Mean-field theory and entanglement in the transverse-field Ising model on an open chain of four sites

Each site has a spin ½ with Pauli matrices X, Y, Z, and a string is a product of these. Is the lowest energy of a product of single-site states also a lower bound on the lowest eigenvalue E₀?
  (a) H = Z₁Z₂ + 4Z₂Z₃ + Z₃Z₄ − 5X₁ − 2X₂ − 2X₃ − 2X₄
  (b) H = −3Z₁Z₂ − 3Z₂Z₃ − 3Z₃Z₄ − 4X₁ − 4X₂ − 4X₃ − 4X₄

Bounds are rounded outwards (lower ones down, upper ones up). Percentages come from the rounded numbers as printed.

(a) Such a product, with Bloch vectors (xᵢ, yᵢ, zᵢ), has the energy E = z₁z₂ + 4z₂z₃ + z₃z₄ − 5x₁ − 2x₂ − 2x₃ − 2x₄. Each vector has length at most 1, so with one Lagrange multiplier for each site,
  L = (11/2)(x₁² + z₁²) + (9/2)(x₂² + z₂²) + (9/2)(x₃² + z₃²) + (5/2)(x₄² + z₄²) ≤ 17,
and completing the squares gives
  2E + L + 3922/495 = (1/10)(5x₄ − 4)² + (1/10)(2z₃ + 5z₄)² + (1/18)(9x₂ − 4)² + (1/18)(9x₃ − 4)² + (1/22)(11x₁ − 10)² + (1/22)(11z₁ + 2z₂)² + (1/410)(40z₂ + 41z₃)² + (375/902)z₂².
So every product of single-site states, and every mixture of them, has E ≥ −(17 + 3922/495)/2 ≥ −12.4617.

Now allow entanglement, and take these blocks side by side (unnormalized, with Z = 1 on ↑):
  |↑⟩ + |↓⟩ on site 1, with ⟨X₁⟩ = 1, ⟨Z₁⟩ = 0
  |↑↑↑⟩ + |↑↑↓⟩ + 3|↑↓↑⟩ + 2|↑↓↓⟩ + 2|↓↑↑⟩ + 3|↓↑↓⟩ + |↓↓↑⟩ + |↓↓↓⟩ on sites 2, 3 and 4, with ⟨X₂⟩ = ⟨X₃⟩ = 2/3, ⟨Z₂⟩ = 0, ⟨X₄⟩ = 14/15, ⟨Z₂Z₃⟩ = −11/15, ⟨Z₃Z₄⟩ = −1/3
A term's mean is the product of its parts' means in the blocks. This gives ⟨H⟩ = 4·(−11/15) − 1/3 − 5 − 2·(2/3) − 2·(2/3) − 2·(14/15) = −64/5 = −12.8. That is 2.7% deeper than the bound on products. So mean-field theory gives no lower bound, and every ground state is entangled.

On any set of mutually anticommuting strings P, Σ⟨P⟩² ≤ 1, because the operator Σ⟨P⟩P has the mean Σ⟨P⟩² and squares to that same number. These inequalities can be added with weights. The weighted sets
  7 × {Z₁Z₂, X₁}
  4 × {Z₂Z₃, X₂}
  4 × {Z₂Z₃, X₃}
  3 × {Z₃Z₄, X₄}
add up to 7⟨Z₁Z₂⟩² + 8⟨Z₂Z₃⟩² + 3⟨Z₃Z₄⟩² + 7⟨X₁⟩² + 4⟨X₂⟩² + 4⟨X₃⟩² + 3⟨X₄⟩² ≤ 18. By Cauchy–Schwarz, with each squared coupling divided by its coefficient in that sum,
  ⟨H⟩² ≤ 18·(1/7 + 16/8 + 1/3 + 25/7 + 4/4 + 4/4 + 4/3) = 1182/7,
so all states have ⟨H⟩ ≥ −12.9946.

Hence −12.9946 ≤ E₀ ≤ −12.8, a gap of 1.5% of the trial energy's depth below the spectrum's mean (at 0). Numerically (uncertified) E₀ ≈ −12.8950, so the lower bound has 51% of the slack.

(b) Here E = −3z₁z₂ − 3z₂z₃ − 3z₃z₄ − 4x₁ − 4x₂ − 4x₃ − 4x₄. With
  L = 5(x₁² + z₁²) + 6(x₂² + z₂²) + 6(x₃² + z₃²) + 5(x₄² + z₄²) ≤ 22,
we have
  2E + L + 176/15 = (2/3)(3x₂ − 2)² + (2/3)(3x₃ − 2)² + (1/5)(5x₁ − 4)² + (1/5)(5x₄ − 4)² + (1/5)(5z₁ − 3z₂)² + (1/5)(−3z₃ + 5z₄)² + (3/35)(7z₂ − 5z₃)² + (72/35)z₃².
So every product of single-site states has E ≥ −(22 + 176/15)/2 = −253/15 ≥ −16.8667.

Now allow entanglement, and start from the state with X₁ = X₂ = X₃ = X₄ = 1. With c = cos θ and s = sin θ, U = exp(iθG/2) has U†PU = cP + i·sPG if P anticommutes with G. Apply U in turn for
  G = Y₂Z₃, c₁ = 12/13, s₁ = 5/13
  G = Z₃Y₄, c₂ = 12/13, s₂ = 5/13
  G = Y₁Z₂, c₃ = 12/13, s₃ = 5/13
Only products of the fixed strings have nonzero means in the starting state, so ⟨Z₁Z₂⟩ = s₃ = 5/13, ⟨Z₂Z₃⟩ = s₁ = 5/13, ⟨Z₃Z₄⟩ = s₂ = 5/13, ⟨X₁⟩ = c₃ = 12/13, ⟨X₂⟩ = c₁c₃ = 144/169, ⟨X₃⟩ = c₁c₂ = 144/169, ⟨X₄⟩ = c₂ = 12/13. This gives ⟨H⟩ = −3·(5/13) − 3·(5/13) − 3·(5/13) − 4·(12/13) − 4·(144/169) − 4·(144/169) − 4·(12/13) = −2985/169 ≤ −17.6627. That is 4.7% deeper than the bound on products, so the ground state is entangled.

The weighted sets
  3 × {Z₁Z₂, X₁}
  1 × {Z₁Z₂, X₂}
  2 × {Z₂Z₃, X₂}
  2 × {Z₂Z₃, X₃}
  1 × {Z₃Z₄, X₃}
  3 × {Z₃Z₄, X₄}
add up to 4⟨Z₁Z₂⟩² + 4⟨Z₂Z₃⟩² + 4⟨Z₃Z₄⟩² + 3⟨X₁⟩² + 3⟨X₂⟩² + 3⟨X₃⟩² + 3⟨X₄⟩² ≤ 12. By Cauchy–Schwarz,
  ⟨H⟩² ≤ 12·(9/4 + 9/4 + 9/4 + 16/3 + 16/3 + 16/3 + 16/3) = 337,
so all states have ⟨H⟩ ≥ −√337 ≥ −18.3576.

Hence −18.3576 ≤ E₀ ≤ −17.6627, a gap of 3.9% of the trial energy's depth below the spectrum's mean (at 0). Numerically E₀ ≈ −17.7030, so the lower bound has 94% of the slack.